Free energy of the Ising antiferromagnet on the edge-decorated triangular lattice

The infinite edge-decorated triangular lattice has sites A, B, C and D in each cell (x,y). The bonds are A–B, A–B(−1,0), B–C, B–C(1,−1), B–D, B–D(0,−1) and their translates, where a bare letter means cell 0. Each site has a spin + or −, and δᵢⱼ is 1 for equal spins and 0 otherwise. The Boltzmann weight has a factor (1/4)^δᵢⱼ for each bond. Up to a shift of the energy's zero, that is H = −ΣJσᵢσⱼ with βJ = −0.693. Z sums these weights on a box of N sites with free boundaries. Bound p = lim (ln Z)/N, which is −βf per site.

Bounds are rounded outwards (lower ones down, upper ones up), and the gaps between them come from the printed numbers.

Give the states +, − independent probabilities (1/16, 15/16) on A, C and D; (1, 0) on B. By Gibbs–Bogoliubov, p is at least any state's entropy plus its mean log weight, here 0.1753 + (3/32) ln(1/4), so p ≥ 0.0453.

Order the sites by y, then x, then letter, and write the weight as a product of one factor W per site, which depends on that site and on a few earlier ones, its shield. Summing over the last site turns its W into a number R(shield), and so on backwards, so each site multiplies Z by between min R and max R. Moving a positive factor from some sites in one W to their translates in another leaves p unchanged, and can make R more even. Each site is numbered 0, and its shield 1, 2, … is the first k of its list, but always includes those before the semicolon, with which it interacts.
A: B(−1,0); C(1,−1), D(0,−1), D(−1,0), C(2,−1), D(1,−1), C(3,−1), D(2,−1), C(−1,0), D(−2,0)
B: A, C(1,−1), D(0,−1); D(−1,0), C(2,−1), D(1,−1), C(3,−1), D(2,−1), C(−1,0), D(−2,0)
C: B; D(−1,0), C(−1,0), D(−2,0), C(2,−1), D(1,−1), C(−2,0), D(−3,0), C(3,−1), D(2,−1)
D: B; C, D(−1,0), C(2,−1), D(1,−1), C(3,−1), D(2,−1), C(−1,0), D(−2,0), C(4,−1)
Shield states are listed up to reversing all spins.

With nothing moved, only the sites that interact with site 0 matter.
A: W = (1/4)^δ₀₁, and R = 1/4 + 1 = 5/4 always.
B: W = (1/4)^(δ₀₁ + δ₀₂ + δ₀₃), so R(+++) = 1/64 + 1 = 65/64, R(++−) = R(+−+) = R(+−−) = 1/16 + 1/4 = 5/16.
C: W = (1/4)^δ₀₁, and R = 1/4 + 1 = 5/4 always.
D: W = (1/4)^δ₀₁, and R = 1/4 + 1 = 5/4 always.
Hence 5/4 × 5/16 × 5/4 × 5/4 ≤ e^(4p) ≤ 5/4 × 65/64 × 5/4 × 5/4, and −0.124 ≤ p ≤ 0.172.

At k = 3, move factors from 2,3 of A to 0,2 of C; 1,2 of B to 0,2 of A; 1,3 of B to 0,3 of A and 2,3 of B to 0,2 of C.
A: W = (1/4)^δ₀₁ · (5/4)^δ₂₃ · (5/3)^(δ₀₂ + δ₀₃), so R(+++) = 125/144 + 5/4 = 305/144, R(++−) = R(+−+) = 5/12 + 5/3 = 25/12, R(+−−) = 5/16 + 125/36 = 545/144.
B: W = (1/4)^(δ₀₁ + δ₀₂ + δ₀₃) · (3/5)^(δ₁₂ + δ₁₃ + δ₂₃), so R(+++) = 27/8000 + 27/125 = 351/1600, R(++−) = R(+−+) = R(+−−) = 3/80 + 3/20 = 3/16.
C: W = (1/4)^δ₀₁ · (4/5)^δ₀₂ · (5/3)^δ₀₂, so R(+++) = R(++−) = 1/3 + 1 = 4/3, R(+−+) = R(+−−) = 1/4 + 4/3 = 19/12.
D: W = (1/4)^δ₀₁, and R = 1/4 + 1 = 5/4 always.
Hence 25/12 × 3/16 × 4/3 × 5/4 ≤ e^(4p) ≤ 545/144 × 351/1600 × 19/12 × 5/4, and −0.108 ≤ p ≤ 0.125.

Next, arbitrary moved factors are optimized for each side separately, the lower one by a local search. The upper bound is then the Markov entropy decomposition, which replaces the entropy per site by that of a site given its shield. Gaps are relative to Δ = p + 0.3466, the gain over uniformly random states, which is 0.396 at the midpoint of the best bounds.
k | shield states | p ≥ | p ≤ | gap/Δ | time
1 | 7 | 0.047 | 0.172 | 32% | 0.2 s
2 | 10 | 0.047 | 0.125 | 20% | 0.2 s
3 | 16 | 0.048 | 0.100 | 13% | 0.2 s
4 | 32 | 0.048 | 0.082 | 8.6% | 0.2 s
6 | 128 | 0.0484 | 0.0577 | 2.3% | 0.5 s
8 | 512 | 0.0484 | 0.0543 | 1.5% | 2 s
10 | 2,048 | 0.0484 | 0.0510 | 0.66% | 35 s

The table's best lower bound uses factors that break the symmetry as the product state does. The symmetric ones found give only −0.007. The Bethe approximation, 0.0485, is not excluded by the bounds. At k = 8, the upper bound is 0.172 with nothing moved, no better with one-site factors, 0.0611 with pairs, no better with triples, 0.0545 with four-site factors and 0.0543 with all.

The local distribution that attains the k = 10 upper bound has, uncertified, ⟨δᵢⱼ⟩ = 0.080, against 0.063 in the product state. With the weight (1/4)^(δᵢⱼ) changed to w^(δᵢⱼ), the bounds on p are these.
w | product state ≥ | k = 8 ≥ | k = 8 ≤
1/10 | 0.007 | 0.007470 | 0.007571
1/6 | 0.020 | 0.0207 | 0.0218
1/5 | 0.029 | 0.0298 | 0.0325
1/4 | 0.045 | 0.0484 | 0.0543
1/3 | 0.080 | 0.095 | 0.110
2/5 | 0.115 | 0.156 | 0.169
3/5 | 0.310 | 0.35824 | 0.35890